Glauber dynamics of a lattice gas on the square bilayer

Every site of the square bilayer (each site has 4 in-plane bonds and 1 interlayer bond) has a particle (●) or none (○). A configuration's weight has a factor 0 per in-plane bond with both ends occupied, 1/3 per interlayer bond with both ends occupied and 1/3 per particle. At rate 1 each site is redrawn given the rest. Bound the generator's least nonzero decay rate Δ, for all large periodic systems whose sides are multiples of 6 cells.

All bounds and ranges are rounded outwards (lower limits down, upper ones up). The percentage width comes from the printed bounds.

Dobrushin's bound. A one-site difference between two coupled copies heals at rate 1. It spreads to a neighbour no faster than its influence, the total variation by which it changes that neighbour's law. So Δ ≥ 1 − Σ influence. Throughout, outside neighbours are treated as independent, even if shared or adjacent, which only adds cases. A site's law, as one neighbour (the partner) changes, with one row for each value of its odds:
other neighbours | odds ●:○ without the partner | P(●) if the partner is ●, ○ | influence
in-plane bond:
in-plane ●●●, interlayer ● | 0:1 | 0, 0 | 0
in-plane ○○○, interlayer ● | 1:9 | 0, 1/10 | 1/10
in-plane ○○○, interlayer ○ | 1:3 | 0, 1/4 | 1/4
interlayer bond:
in-plane ●●●● | 0:1 | 0, 0 | 0
in-plane ○○○○ | 1:3 | 1/10, 1/4 | 3/20
Here 1 − (4·1/4 + 1·0.15) is −3/20, so it fails.

Pairs. Minus the generator is a sum H of projectors hₓ = 1 − (conditional average over site x), which commute unless adjacent, so H² ≥ H + Σ{h,h′} over bonds. Also {h,h′} ≥ −c(h + h′), with c the two sites' maximal correlation given the rest. The largest distinct values:
bond | their odds without each other | joint weights | c²
in-plane | 1:3, 1:3 | [[0,1], [1,3]] | 1²/(1·4·1·4) = 1/16
interlayer | 1:3, 1:3 | [[1,9], [9,27]] | 54²/(10·36·10·36) = 9/400
So the largest c on each bond equals the largest influence, and this gains nothing on Dobrushin.

Clusters. A semidefinite program shares the products in H² among the bonds and the connected sets of k sites, so that each set's Σb{h,h′} + Σah is ≥ 0 for every boundary. Then Δ ≥ 1 − Σa, summed over the sets that contain a site.
k | shapes | boundary cases | Δ ≥ (each a constant) | Δ ≥ (each a depends on the neighbours) | unknowns in the latter | seconds
2 | 2 | 7 | fails (≈ −0.15) | fails (≈ −0.079) | 4 | 0.01
3 | 2 | 35 | fails (≈ −0.0096) | 0.0410 | 19 | 0.03
4 | 7 | 184 | 0.100 | 0.137 | 59 | 0.2
Without the positive products of non-neighbours, k = 4 gives none.

Upper bound. Δ ≤ ⟨H²⟩/⟨H⟩ for any test function. Take Σεₓuₓ, with u = 1, 0 on ●, ○ and ε alternating in sign. With dₓ = hₓuₓ, the ratio is 1 + 2Σ_bonds Re(ε*ε′)⟨dd′⟩/Σ_sites |ε|²⟨d²⟩. Each average lies between its extremes over all boundary conditions of a surrounding patch:
patch | ⟨d²⟩ | ⟨dd′⟩ in-plane | ⟨dd′⟩ interlayer | Δ ≤
10 sites (0.02 s) | 0.061 to 0.188 | 0.0075 to 0.0376 | 0.004 to 0.025 | 0.820
14 sites (0.04 s) | 0.061 to 0.18 | 0.0075 to 0.0376 | 0.004 to 0.025 | 0.812
20 sites (0.8 s) | 0.061 to 0.124 | 0.0075 to 0.0332 | 0.004 to 0.0199 | 0.726
Per cell, the last is 1 + (−8·0.0075 − 2·0.004)/(2·0.124). So 0.137 ≤ Δ ≤ 0.726, a width of 81% of the upper bound.